Delsarte–Yudin bounds for 47 axes on ℝP⁵ with the flat-topped repulsion exp(−(r/0.8)³)

N = 47 undirected axes in ℝ⁶ act as classical particles. Two at an angle θ have the distance r = sin θ. The energy E sums exp(−(r/0.8)³) over all 1081 pairs, and E₀ is its minimum. Particles may coincide.

Bounds are rounded outwards (lower ones down, upper ones up). Gaps and the slack on the trial come from the printed bounds, and shares of the slack are rounded so that they add up.

Write exp(−(r/0.8)³) as f(t), with t = cos²θ. The zonal polynomials of ℝP⁵ are P₁ = (6t − 1)/5, P₂ = (80t² − 48t + 3)/35, P₃ = (112t³ − 120t² + 30t − 1)/21, P₄ = (2304t⁴ − 3584t³ + 1680t² − 240t + 5)/165, P₅ = (5632t⁵ − 11520t⁴ + 8064t³ − 2240t² + 210t − 3)/143, … By the addition theorem, each structure factor S_k = 1 + (2/47) Σ_pairs P_k(t) is a sum of squares. For h = Σ c_k P_k,
E = 1104.5 c₀ − 23.5 h(1) + Σ_pairs (f − h) + 23.5 Σ_(k≥1) c_k S_k,
so E₀ ≥ 1104.5 c₀ − 23.5 h(1) if h ≤ f and c₁, c₂, … ≥ 0. Numerically f = 0.248 + 0.641 P₁ + 0.246 P₂ − 0.0538 P₃ − 0.0552 P₄ − 0.0161 P₅ − 0.00377 P₆ + … The negative P₃ term rules out h = f.

Linear programs find h, and interval arithmetic proves h ≤ f. The dual optimum (uncertified) gives a particle w partners at each contact point t, and its first negative S_k shows the least degree worth trying next.
degree | t (w) with w ≥ 0.01 | f(t) | lower bound | next S_k ≤ −0.002 (k ≤ 14) | seconds
1 | 0.149 (46) | 0.216 | 233.02 | S₂ = −2.1 | 0.04
2 | 0.125 (44.8), 1 (1.2) | 0.202, 1 | 241.766 | – | 0.04

The best of 300 descents puts the particles on 22 sites, to within r = 0.02: 3 sites holding 3 and 19 sites holding 2. Between sites t runs from 0.001 to 0.201. Its S_k start 0.0084, 0.10, 4.2, 1.1, 2.4, 2.5. Its verified energy gives 241.766 ≤ E₀ ≤ 242.684. Random positions average 267.83, so the correlation energy (the amount that the upper bound saves) is 25.15. Relative to the correlation energy, the gap is 38% at degree 1 and 3.7% at 2.

A short certificate is exactly
h = 0.24009 + 0.581 P₁ + 0.1789 P₂,
with h ≤ f proved on 18 subintervals. It has h(1) = 0.99999 against f(1) = 1, so E₀ ≥ 241.67. Its slack on the trial is 1.01. From unrounded values, the S_k supply 55.1% of that, including S₁ (11.4%) and S₂ (43.7%). The table shares out the rest, assigning the trial's pairs to the nearest local minimum of f − h.
t | P₁, P₂ | f | h | pairs | share of slack
0.125 | −0.05, −0.05 | 0.20218 | 0.20210 | 1053 | 44.9%
1 | 1, 1 | 1.00000 | 0.99999 | 28 | under 0.1%

The same h gives E₀ ≥ 0.120045N² − 0.499995N for every N.
N | lower | trial's sites × occupancy | upper
45 | 220.591 | 22×2 + 1×1 | 221.257
46 | 231.015 | 2×3 + 20×2 | 231.852
47 | 241.67 | 3×3 + 19×2 | 242.684
48 | 252.58 | 24×2 | 253.70
49 | 263.72 | 1×3 + 23×2 | 265.07

Must particles come close? If all pairs have r ≥ r₀, h ≤ f is only needed there, and degree 14 gives E ≥ 241.852 for r₀ = 0.05, E ≥ 242.085 for r₀ = 0.1 and E ≥ 242.873 for r₀ = 0.2. The last exceeds the upper bound, so every ground state has a pair with r < 0.2.